Order of two Bloch levels at Γ in a hexagonal lattice with space group P6₃mc

A particle in the infinite continuum has H = −∇² + V, with

V = 0.2 C₁ + 0.2 C₂
C₁ = sin 2z
C₂ = [sin x − sin y − sin(x − y)] sin z

The coordinates are the phases bᵢ·r of the cell's reciprocal basis, so ∇² = ∂x² + ∂x∂y + ∂y² + 0.25∂z², with energies in units of ħ²b₁²/2m. Reciprocal vectors G = (h, j, l) have integer entries, and |G|² = h² + hj + j² + 0.25l².

At Bloch vector k = (0, 0, 0), sector A is even under (x, y, z) → (y, x, z + π), and odd under (−y, −x, z). Sector B is even under (−x, −x + y, z + π) and (−y, −x, z). Bound their lowest levels, E_A and E_B, and Δ = E_B − E_A.

Bounds are rounded outwards (lower ones down, upper ones up). Percentages, and bounds on Δ for this V, come from the printed numbers.

Term by term V ≥ −(0.2×1 + 0.2×3) = −0.8, and subdividing the cell proves V ≥ v = −0.625.

Sector A has symmetrized waves of kinetic energy 1, 1.25, 1.25, …, of which 14 are needed.

function | kinetic energy t | mean square
f₁ = sin x + sin y | 1 | 1
f₂ = cos x cos z − cos y cos z | 1.25 | 1/2
f₃ = cos x sin z − cos y sin z | 1.25 | 1/2
f₄ = sin x sin 2z + sin y sin 2z | 2 | 1/2
f₅ = sin x cos 2z + sin y cos 2z | 2 | 1/2
f₆ = sin(2x − y) − sin(x − 2y) | 3 | 1
f₇ = sin(x + y) | 3 | 1/2
f₈ = cos(2x − y) sin z − cos(x − 2y) sin z | 3.25 | 1/2
f₉ = cos x cos 3z − cos y cos 3z | 3.25 | 1/2
f₁₀ = sin 2x + sin 2y | 4 | 1
f₁₁ = sin(2x − y) cos 2z − sin(x − 2y) cos 2z | 4 | 1/2
f₁₂ = sin(x + y) cos 2z | 4 | 1/4
f₁₃ = cos 2x sin z − cos 2y sin z | 4.25 | 1/2
f₁₄ = sin 2x cos 2z + sin 2y cos 2z | 5 | 1/2

C₁f₁ = f₄
C₂f₁ = (1/2) f₃ + (1/2) f₈ − (1/2) f₁₃
Vf₁ = 0.1 f₃ + 0.2 f₄ + 0.1 f₈ − 0.1 f₁₃
C₁f₃ = (1/2) f₂ − (1/2) f₉
C₂f₃ = (1/4) f₁ − (1/4) f₅ − (1/4) f₆ − (1/2) f₇ + (1/4) f₁₀ + (1/4) f₁₁ + (1/2) f₁₂ − (1/4) f₁₄
Vf₃ = 0.05 f₁ + 0.1 f₂ − 0.05 f₅ − 0.05 f₆ − 0.1 f₇ − 0.1 f₉ + 0.05 f₁₀ + 0.05 f₁₁ + 0.1 f₁₂ − 0.05 f₁₄

So f₁ has energy θ = 1, and squared couplings (after normalization) w₃ = 0.1²/2 = 0.005, w₄ = 0.2²/2 = 0.02, w₈ = 0.1²/2 = 0.005 and w₁₃ = 0.1²/2 = 0.005. Orthogonal to f₁ and f₃, H ≥ t + v ≥ 1.25 − 0.625 = 0.625. So E = 0.608 is a lower bound if the Schur complement of H − E on f₁ and f₃ is nonnegative. Each other function lowers that by at most the product of its couplings over t + v − E, which leaves [[a, b], [b, c]], with
a = 0.392 − 0.02/0.767 − 0.005/2.017 − 0.005/3.017 ≥ 0.3617
c = 0.321 − 0.005/0.017 − 0.00125/0.767 − 0.0075/1.767 − 0.005/2.017 − 0.00625/2.767 − 0.00125/3.767 ≥ 0.0159
b = 0.05
As a > 0 and ac ≥ b², E_A ≥ 0.608. From above, f₁ + u f₃ has energy (1 + 0.1 u + 0.625 u²)/(1 + 0.5 u²), and u = −0.37 gives E_A ≤ 0.982.

Sector B starts at t = 0, 1, 1, …, of which twelve are needed.

function | t | mean square
g₁ = 1 | 0 | 1
g₂ = cos x + cos y + cos(x − y) | 1 | 3/2
g₃ = cos 2z | 1 | 1/2
g₄ = sin 2z | 1 | 1/2
g₅ = [sin x − sin y − sin(x − y)] sin z | 1.25 | 3/4
g₆ = [sin x − sin y − sin(x − y)] cos z | 1.25 | 3/4
g₇ = [cos x + cos y + cos(x − y)] cos 2z | 2 | 3/4
g₈ = cos(2x − y) + cos(x − 2y) + cos(x + y) | 3 | 3/2
g₉ = [sin x − sin y − sin(x − y)] cos 3z | 3.25 | 3/4
g₁₀ = cos 2x + cos 2y + cos(2x − 2y) | 4 | 3/2
g₁₁ = [cos(2x − y) + cos(x − 2y) + cos(x + y)] cos 2z | 4 | 3/4
g₁₂ = [cos 2x + cos 2y + cos(2x − 2y)] cos 2z | 5 | 3/4

C₁g₁ = g₄
C₂g₁ = g₅
Vg₁ = 0.2 g₄ + 0.2 g₅
C₁g₅ = (1/2) g₆ − (1/2) g₉
C₂g₅ = (3/4) g₁ − (1/2) g₂ − (3/4) g₃ + (1/2) g₇ + (1/2) g₈ − (1/4) g₁₀ − (1/2) g₁₁ + (1/4) g₁₂
Vg₅ = 0.15 g₁ − 0.1 g₂ − 0.15 g₃ + 0.1 g₆ + 0.1 g₇ + 0.1 g₈ − 0.1 g₉ − 0.05 g₁₀ − 0.1 g₁₁ + 0.05 g₁₂

Here θ = 0, and w₄ = 0.2²/2 = 0.02 and w₅ = 0.2²×(3/4) = 0.03. Keeping g₁ and g₅, with E = −0.0699 below 1 − 0.625:
a = 0.0699 − 0.02/0.4449 ≥ 0.02494
c = 0.989925 − 0.02625/0.4449 − 0.0075/0.6949 − 0.0075/1.4449 − 0.015/2.4449 − 0.0075/2.6949 − 0.01125/3.4449 − 0.001875/4.4449 ≥ 0.90233
b = 0.15
As a > 0 and ac ≥ b², E_B ≥ −0.0699. From above, g₁ + u g₅ has energy (0.3 u + 0.9375 u²)/(1 + 0.75 u²), and u = −0.16 gives E_B ≤ −0.0235.

So far −1.0519 ≤ Δ ≤ −0.6315, which already puts B lower. Now let P project on a sector's n functions of least kinetic energy, listed above or not. Ritz's upper bound ignores the rest. Schur's lower bound keeps the couplings to them, but lowers V to −0.625 among them. Aronszajn's lowers W = V + 0.625 ≥ 0 to WP(PWP)⁻¹PW, and also bounds the second level, which Temple's inequality needs.

sector | n | Ritz (upper) | Schur | Aronszajn | Temple | (upper − best lower)/splitting | time
A | 1 | 1.00 | 0.61 | 0.61 | no bound | 39% | 3 ms
A | 3 | 0.979 | 0.927 | 0.931 | 0.782 | 4.8% | 2 ms
A | 7 | 0.9590 | 0.9529 | 0.9531 | 0.8934 | 0.59% | 2 ms
A | 16 | 0.9561 | 0.9539 | 0.9540 | 0.9275 | 0.21% | 3 ms
A | 41 | 0.9543476 | 0.9543450 | 0.9543450 | 0.9542602 | 0.00026% | 5 ms
B | 1 | 0.000 | −0.086 | −0.077 | −0.134 | 7.7% | 3 ms
B | 4 | −0.019 | −0.066 | −0.059 | −0.068 | 4.0% | 3 ms
B | 9 | −0.04392 | −0.04444 | −0.04442 | −0.04553 | 0.050% | 3 ms
B | 22 | −0.04434615 | −0.04434713 | −0.04434711 | −0.04435308 | 9.6×10⁻⁵% | 3 ms

Hence −0.99869471 ≤ Δ ≤ −0.99869115, and B is lower. Among all the levels at this k (uncertified), E_A is shared by bands 8 and 9 and E_B is band 1.

First-order perturbation theory gives Δ = −1. Second order gives 1 − 0.005/0.25 − 0.02/1 − 0.005/2.25 − 0.005/3.25 ≈ 0.95624 for A, which is provably too high, by about 0.19% of |Δ|. For B it gives 0 − 0.02/1 − 0.03/1.25 ≈ −0.04400, which is provably too high, by about 0.035% of |Δ|.

By Hellmann–Feynman, ⟨C⟩ is a level's slope in that term's amplitude. Every term has mean 0 in f₁ and g₁. The means in the converged states are uncertified, and the last column is proved.

term | mean in state A | in state B | Δ without the term
C₁ | −0.22 | −0.20 | [−1.01, −1.00]
C₂ | −0.25 | −0.25 | [−1.01, −0.99]